Sums of squares for a spin-½ chain with XIX and ZZ terms

Each site n ∈ ℤ has a spin ½, with Pauli matrices Xₙ, Yₙ, Zₙ, and

H = Σₙ [XₙXₙ₊₂ − 0.5 ZₙZₙ₊₁].

Bound the ground-state energy per site, e, by writing H as a constant plus squares.

Bounds are rounded outwards (lower ones down, upper ones up), but values after ≈ are rounded to the nearest. Gaps come from the printed numbers, unless stated otherwise.

Term by term, e ≥ −1.5. Anticommuting terms do better: (X₁X₃ − 0.5Z₁Z₂)² = 1.25, so e ≥ −√1.25 ≥ −1.119.

A square A†A has a nonnegative mean, and a Pauli string's lies in [−1, 1]. Write ≃ for equality once summed over translates.
A = 4X₁X₃ + Y₁Y₃ − 4X₃X₅ has A†A = 33 − 8Z₁Z₃ − 32X₁X₅.
B = 9 − 2Z₂Z₃ − 2Z₃Z₄ + 4X₁X₃ + 4X₃X₅ has B†B = 121 − 36Z₂Z₃ − 36Z₃Z₄ + 72X₁X₃ + 8Z₂Z₄ + 72X₃X₅ + 32X₁X₅ ≃ 121 − 72Z₁Z₂ + 144X₁X₃ + 8Z₁Z₃ + 32X₁X₅.
The summand of H is then ≃ (1/144) A†A + (1/144) B†B − 77/72, so e ≥ −77/72 ≈ −1.0694.

Matrix-product states of bond dimension χ give e ≤ −1.0320 (χ = 2) and −1.0322 (χ = 4 to 32). From its unrounded means, the best has ⟨A†A⟩ = 1.81 and ⟨B†B⟩ = 3.546. With their weights these contribute 0.0126 + 0.0246 = 0.0372, which up to rounding is its excess over −77/72. The best product state found has −1.0000, which puts the correlation energy at about 0.0322. Gaps to −1.0322 below are fractions of that.

A semidefinite program finds the best squares built from all strings, of limited length, in a window of sites, with leftover terms of H bounded by their size:

most factors | most sites spanned | window | strings | e ≥ | gap | time
1 | 1 | 4 | 13 | −1.5 | 15× | 0.01 s
1 | 1 | 12 | 37 | −1.5 | 15× | 0.01 s
2 | 2 | 4 | 40 | −1.119 | 270% | 0.01 s
2 | 2 | 10 | 112 | −1.083 | 158% | 0.03 s
2 | 3 | 6 | 100 | −1.052 | 61% | 0.03 s
3 | 3 | 4 | 112 | −1.119 | 270% | 0.02 s
3 | 3 | 6 | 208 | −1.0383 | 19% | 0.06 s
2 | 3 | 10 | 184 | −1.044 | 37% | 0.07 s
3 | 3 | 8 | 304 | −1.0357 | 11% | 0.2 s
3 | 3 | 12 | 496 | −1.0348 | 8.1% | 0.8 s
3 | 4 | 6 | 397 | −1.0371 | 15% | 0.2 s
4 | 4 | 6 | 640 | −1.0371 | 15% | 0.6 s
4 | 4 | 8 | 1024 | −1.0349 | 8.4% | 8 s

So −1.0348 ≤ e ≤ −1.0322. The lower bound comes from the row (3, 3, 12), by a separate certificate that is not printed. The row (3, 3, 8) falls from −1.0357 to −1.0360 when the squares may not use XₙXₙ₊₁ anywhere, −1.0359 without the identity, −1.0359 without XₙXₙ₊₂, −1.0359 without ZₙZₙ₊₁, −1.0359 without Xₙ and −1.0358 without XₙXₙ₊₁Xₙ₊₂. Dropping Zₙ or XₙZₙ₊₁Xₙ₊₂ alone widens its unrounded gap by under 2%. Other strings, which it uses no more than these, were not tested.

uncertified mean | best row's optimum | trial state
XₙXₙ₊₂ | −0.958 | −0.966
ZₙZₙ₊₁ | 0.155 | 0.134
ZₙZₙ₊₂ | 0.090 | 0.043
XₙXₙ₊₄ | 0.953 | 0.964